Young-diagram inequalities for an SU(3) strip with four sites, one triangle, one square and one pendant site per cell

For each n ∈ ℤ, the sites aₙ, bₙ, cₙ and dₙ have three states (colours), P swaps two sites, and

H = Σₙ [P(aₙ, bₙ) + P(bₙ, cₙ) + P(aₙ, cₙ) + P(bₙ, dₙ) + P(bₙ, bₙ₊₁) + P(cₙ, aₙ₊₁)].

Bound the ground-state energy per cell, e, in exact rationals.

Bounds and percentage ranges are rounded outwards (lower ends down, upper ends up), but values after ≈ are rounded to the nearest. The gap and percentages come from the printed bounds.

Averaged over n, let x = ⟨P(aₙ, bₙ) + P(bₙ, cₙ)⟩/2, y = ⟨P(aₙ, cₙ)⟩, z = ⟨P(bₙ, dₙ)⟩, u = ⟨P(bₙ, bₙ₊₁)⟩ and v = ⟨P(cₙ, aₙ₊₁)⟩, so that e = 2x + y + z + u + v. A block here is two groups of sites, with one coupling inside each and one between them. The sum P(A) of all swaps in a group equals Σ(column − row) over the boxes of its Young diagram, which has at most three rows and is written by row lengths. The swaps across are P(A; B) = P(A ∪ B) − P(A) − P(B), and α⊗β → γ gives the diagrams of A, B and A ∪ B. A block's lowest level, averaged over its images under the lattice's symmetries, is a linear inequality on the means, and a linear program combines these.

Single bonds give x ≥ −1, y ≥ −1, z ≥ −1, u ≥ −1 and v ≥ −1, so e ≥ −2 − 1 − 1 − 1 − 1 = −6. Such blocks of three gain nothing in x, y, z, u and v alone.

Blocks of four sites:
- P(b₁, a₂; c₁, b₂) is least for [11]⊗[2] → [211], at −2 + 1 − 1 = −2, tied with [2]⊗[11] → [211] and [2]⊗[2] → [22], so 2x + u + v ≥ −2 (the last optimum had −4).
Then e = (2x + u + v) + y + z ≥ −2 − 1 − 1 = −4. An optimal point is x = −1/2, y = −1, z = −1, u = −1/2, v = −1/2.

Blocks of up to five sites:
- P(a₁, b₁, a₂; c₁) is least for [21]⊗[1] → [211], at −2 − 0 = −2, so x + y + v ≥ −2.
- P(a₁, c₁, d₁, b₂; b₁) is least for [22]⊗[1] → [221], at −2 − 0 = −2, tied with [31]⊗[1] → [311], so 2x + z + u ≥ −2 (was −5/2).
- P(b₁, a₂, d₂, b₃; b₂) is least for [22]⊗[1] → [221], at −2 − 0 = −2, tied with [31]⊗[1] → [311], so x + z + 2u ≥ −2 (was −5/2).
Then e = (x + y + v) + (1/3)(2x + z + u) + (1/3)(x + z + 2u) + (1/3)z ≥ −2 − 2/3 − 2/3 − 1/3 = −11/3 ≈ −3.6667. An optimal point is x = −1/3, y = −1, z = −1, u = −1/3, v = −2/3.

Blocks of six sites:
- P(b₁, a₂, c₂, d₂, b₃; b₂) is least for [32]⊗[1] → [321], at 0 − 2 = −2, tied with [41]⊗[1] → [411], so 2x + z + 2u ≥ −2 (was −7/3).
Then e = (x + y + v) + (1/2)(2x + z + 2u) + (1/2)z ≥ −2 − 1 − 1/2 = −7/2 = −3.5. An optimal point is x = 0, y = −1, z = −1, u = −1/2, v = −1.

Bring in the uncoupled p = ⟨P(aₙ, dₙ) + P(cₙ, dₙ)⟩/2 and q = ⟨P(aₙ, aₙ₊₁) + P(cₙ, cₙ₊₁)⟩/2, which must cancel in the end:
- P(a₁, b₁, c₁, d₁) is least in [211], at −1 − 2 + 1 = −2, so 2x + y + z + 2p ≥ −2.
- 2P(c₁, b₂, a₃; a₂, c₂) + P(a₂, c₂) is least for [21]⊗[2] → [221], at 2(−2 − 0 − 1) + 1 = −5, tied with [3]⊗[11] → [311], so 4x + y + 4v + 4q ≥ −5.
- 2P(c₁, d₁; b₁) − P(c₁, d₁) is least for [11]⊗[1] → [111], at 2(−3 + 1) − (−1) = −3, tied with [2]⊗[1] → [21], so 2x + 2z − p ≥ −3.
- 2P(a₁, a₂; c₁) − P(a₁, a₂) is least for [11]⊗[1] → [111], at 2(−3 + 1) − (−1) = −3, tied with [2]⊗[1] → [21], so 2y + 2v − q ≥ −3.
- P(a₁, c₂; c₁, a₂) is least for [11]⊗[2] → [211], at −2 + 1 − 1 = −2, tied with [2]⊗[11] → [211] and [2]⊗[2] → [22], so y + q ≥ −1.
Then e = (1/10)(2x + y + z + 2p) + (6/35)(x + y + v) + (2/35)(4x + y + 4v + 4q) + (1/2)(2x + z + 2u) + (1/5)(2x + 2z − p) + (3/10)(2y + 2v − q) + (1/14)(y + q) ≥ −1/5 − 12/35 − 2/7 − 1 − 3/5 − 9/10 − 1/14 = −17/5 = −3.4. An optimal point is x = −1/2, y = −1, z = −4/5, u = −1/10, v = −1/2, p = 2/5, q = 0.

Bring in the uncoupled r = ⟨P(bₙ, aₙ₊₁) + P(cₙ, bₙ₊₁)⟩/2, which must cancel in the end:
- P(c₁, d₂, a₃; a₂, b₂, c₂) + 2P(a₂, b₂, c₂) is least for [111]⊗[111] → [222], at (−3 + 3 + 3) + 2×(−3) = −3, tied with four others, so 4x + 2y + z + 2v + 2p + 2q + 2r ≥ −3.
- P(a₁, c₁, b₂, c₂, a₃; a₂) is least for [32]⊗[1] → [321], at 0 − 2 = −2, tied with [41]⊗[1] → [411], so x + y + v + 2q ≥ −2.
- 3P(a₁, b₁, a₂; c₁) − P(a₁, b₁, a₂) is least for [21]⊗[1] → [211], at 3(−2 − 0) − 0 = −6, tied with [3]⊗[1] → [31], so 2x + 3y + 3v − q − r ≥ −6.
Then e = (1/13)(4x + 2y + z + 2v + 2p + 2q + 2r) + (1/13)(x + y + v + 2q) + (2/13)(2x + 3y + 3v − q − r) + (1/2)(2x + z + 2u) + (2/13)(2x + 2z − p) + (2/13)(2y + 2v − q) + (3/26)z ≥ −3/13 − 2/13 − 12/13 − 1 − 6/13 − 6/13 − 3/26 = −87/26 ≈ −3.3462. An optimal point is x = −4/13, y = −12/13, z = −1, u = −5/26, v = −8/13, p = 5/13, q = −1/13, r = 11/13.

All two-group blocks of up to six among nine consecutive sites (ordered a₁, b₁, c₁, d₁, a₂, …), with 22 unknowns, give e ≥ −3.3396 from 10 inequalities, a separate certificate that is not printed. The uncoupled p, q and r were picked with hindsight, by trying subsets of the means in this program's certificate.

From above, take products of antisymmetrized blocks. A swap is −1 inside one, and between blocks its mean is the chance of equal colours. Periods of 1, 2 and 3 cells were searched.
- Single sites, repeated every two cells: give colour 1 to a₁, d₁, a₂, d₂, colour 2 to b₁, c₂ and colour 3 to c₁, b₂. Then x = 0, y = 0, z = 0, u = 0 and v = 0, so e ≤ 0.
- Pairs, repeated every two cells: antisymmetrize a₁c₁ in colours {1, 2}, b₁d₁ in colours {1, 3} and a₂c₂ in colours {1, 3}; give colour 1 to d₂ and colour 2 to b₂. Then x = (2×1/4 + 2×0)/4 = 1/8, y = −1, z = (−1 + 0)/2 = −1/2, u = 0 and v = 1/4, so e ≤ −1.
- Up to three sites, repeated every cell: antisymmetrize a₁b₁c₁ in a singlet; give colour 1 to d₁. Then x = −1, y = −1, z = 1/3, u = 1/3 and v = 1/3, so e ≤ −2.

Numerically, weighted clusters of 9 sites certify e ≥ −3.060 (0.6 s for the best cluster tried), and a matrix-product state of bond dimension 32 certifies e ≤ −2.758 (4 s). The gap between the rational bounds −3.3396 (from all two-group blocks) and −2 is 1.34, about 28% of the best upper bound's depth below the infinite-temperature energy of 2. By the numerical bounds, the rational lower bound's own error is 20 to 44% of that gap.

The matrix-product state has x = −0.673, y = −0.897, z = −0.332, u = −0.039, v = −0.145, p = 0.480, q = 0.313 and r = 0.603 (uncertified).

With coupling J on the v bonds, e = 2x + y + z + u + Jv. Leaving out the uncoupled pairs, the inequalities above give:

J | optimal x, y, z, u, v | e ≥
0 to 1 | −1/2, −1, −1, 0, −1/2 | −3 − (1/2)J
1 to 4 | 0, −1, −1, −1/2, −1 | −5/2 − J